Which solvable potential comes closest to a Coulomb centre inside an attractive shell?

In the continuum in three dimensions, H = −½∇² + V(r) in atomic units, with V(r) = −1/r − 0.1e^(−(r − 3)²). With n radial nodes, bound the levels (n = 1, ℓ = 0), (n = 0, ℓ = 2), (n = 1, ℓ = 1) and (n = 2, ℓ = 0) by pointwise comparison with solvable potentials. Errors, in brackets, are relative to the binding energy.

Bounds are rounded outwards (lower ones down, upper ones up). Errors and the gap come from the printed numbers.

Let U be V plus the centrifugal term. If U − W ≥ c everywhere, min–max puts each level above c plus W's level, and U − W ≤ c puts it below. Each c is proved in interval arithmetic, for rounded parameters. Only some of the forms tried are listed. On each side the last is the best, leaving aside any that barely improves on a simpler one. Errors are measured from the middle of the node count's interval.

For n = 1, ℓ = 0, U = −1/r − 0.1e^(−(r − 3)²), and a validated node count gives −0.1386 < E < −0.1385.
- The Coulomb form, W = ½[s(s − 1)/r² − b/r], has the level ½[−b²/(2n + 2s)²]. With s = 1 and b = 2.53: W = −1.265/r and U − W ≥ −0.0137, tightest at r ≈ 3.1. Adding ½[−(2.53/4)²] ≈ −0.2000 gives E ≥ −0.214 (54%).
- From below, the search found no gain from moving s away from 1 in the Coulomb form.
- Coulomb, with s = 1 and b = 2: W = −1/r and U − W ≤ 0, tightest at r = 0 and ∞. Adding ½[−(2/4)²] ≈ −0.1250 gives E ≤ −0.125 (9.8%).
- From above, the search found no gain from moving s away from 1 in the Coulomb form.
The gap is 64%. This is how far the two best curves lie from U:
r | 0.56 | 3.3 | 5.2 | 7.6 | 11
probability inside r | 2% | 15% | 50% | 85% | 98%
Coulomb, below | 0.487 | 0.003 | 0.064 | 0.049 | 0.038
Coulomb, above | 0.0003 | 0.091 | 0.001 | 6×10⁻¹¹ | under 10⁻¹²

For n = 0, ℓ = 2, U = −1/r − 0.1e^(−(r − 3)²) + 3/r², and a validated node count gives −0.05809 < E < −0.05808.
- Kratzer, with s = 1.95 and b = 1.24: W = 0.92625/r² − 0.62/r and U − W ≥ −0.01765, tightest at r ≈ 3.4 and 11. Adding ½[−(1.24/3.9)²] ≈ −0.05055 gives E ≥ −0.0682 (17%).
- The Eckart form, W = ½[s(s − 1)α²/sinh²(αr) − bα coth(αr)], has the level ½[−b²/(2n + 2s)² − α²(n + s)²] if b > 2α(n + s)². With α = 0.16, s = 2.91 and b = 3.43: W = 0.07114368/sinh²(0.16r) − 0.2744 coth(0.16r) and U − W ≥ 0.21492, tightest at r ≈ 3.4 and 9.4. Adding ½[−(3.43/5.82)² − 0.4656²] ≈ −0.28206 gives E ≥ −0.0672 (16%).
- The oscillator form, W = ½[s(s − 1)/r² + b²r²], has the level ½[b(4n + 2s + 1)]. With s = 3 and b = 0.0237: W = 3/r² + 0.000280845r² and U − W ≤ −0.12376, tightest at r ≈ 12. Adding ½[0.0237·7] ≈ 0.08295 gives E ≤ −0.0408 (30%).
- Coulomb, with s = 3 and b = 2: W = 3/r² − 1/r and U − W ≤ 0, tightest at r = 0 and ∞. Adding ½[−(2/6)²] ≈ −0.05556 gives E ≤ −0.0555 (4.5%).

For n = 1, ℓ = 1, U = −1/r − 0.1e^(−(r − 3)²) + 1/r², and a validated node count gives −0.06101 < E < −0.06100.
- Eckart, with α = 0.1, s = 2 and b = 3.2: W = 0.01/sinh²(0.1r) − 0.16 coth(0.1r) and U − W ≥ 0.11109, tightest at r ≈ 3.3 and 12. Adding ½[−(3.2/6)² − 0.3²] ≈ −0.18722 gives E ≥ −0.0762 (25%).
- The Pöschl–Teller form, W = ½[α²s(s − 1)/sinh²(αr) − α²b(b + 1) sech²(αr)], has the level ½[−α²(b − s − 2n)²] if b > s + 2n. With α = 0.2, s = 1.59 and b = 4.16: W = 0.018762/sinh²(0.2r) − 0.429312 sech²(0.2r) and U − W ≥ −0.06325, tightest at r ≈ 3.0 and 12. Adding ½[−(0.2·0.57)²] ≈ −0.00650 gives E ≥ −0.0698 (14%).
- Oscillator, with s = 2 and b = 0.0109: W = 1/r² + 0.000059405r² and U − W ≤ −0.07374, tightest at r ≈ 20. Adding ½[0.0109·9] ≈ 0.04905 gives E ≤ −0.0246 (60%).
- Pöschl–Teller, with α = 0.053, s = 2 and b = 8.64: W = 0.002809/sinh²(0.053r) − 0.1169802432 sech²(0.053r) and U − W ≤ 0.00003, tightest at r ≈ 15 and ∞. Adding ½[−(0.053·4.64)²] ≈ −0.03024 gives E ≤ −0.0302 (50%).
- Coulomb, with s = 2 and b = 2: W = 1/r² − 1/r and U − W ≤ 0, tightest at r = 0 and ∞. Adding ½[−(2/6)²] ≈ −0.05556 gives E ≤ −0.0555 (9.0%).

For n = 2, ℓ = 0, U = −1/r − 0.1e^(−(r − 3)²), and a validated node count gives −0.05935 < E < −0.05934.
- Coulomb, with s = 1 and b = 2.62: W = −1.31/r and U − W ≥ 0, tightest at r ≈ 3.2 and ∞. Adding ½[−(2.62/6)²] ≈ −0.09534 gives E ≥ −0.0954 (61%).
- Eckart, with α = 0.088, s = 1 and b = 3.12: W = −0.13728 coth(0.088r) and U − W ≥ 0.09133, tightest at r ≈ 3.3 and 13. Adding ½[−(3.12/6)² − 0.264²] ≈ −0.17005 gives E ≥ −0.0788 (33%).
- Coulomb, with s = 1 and b = 2: W = −1/r and U − W ≤ 0, tightest at r = 0 and ∞. Adding ½[−(2/6)²] ≈ −0.05556 gives E ≤ −0.0555 (6.5%).

By these comparisons, the step from (n = 1, ℓ = 1) up to (n = 2, ℓ = 0) is between −0.024 and 0.015, which leaves their order open.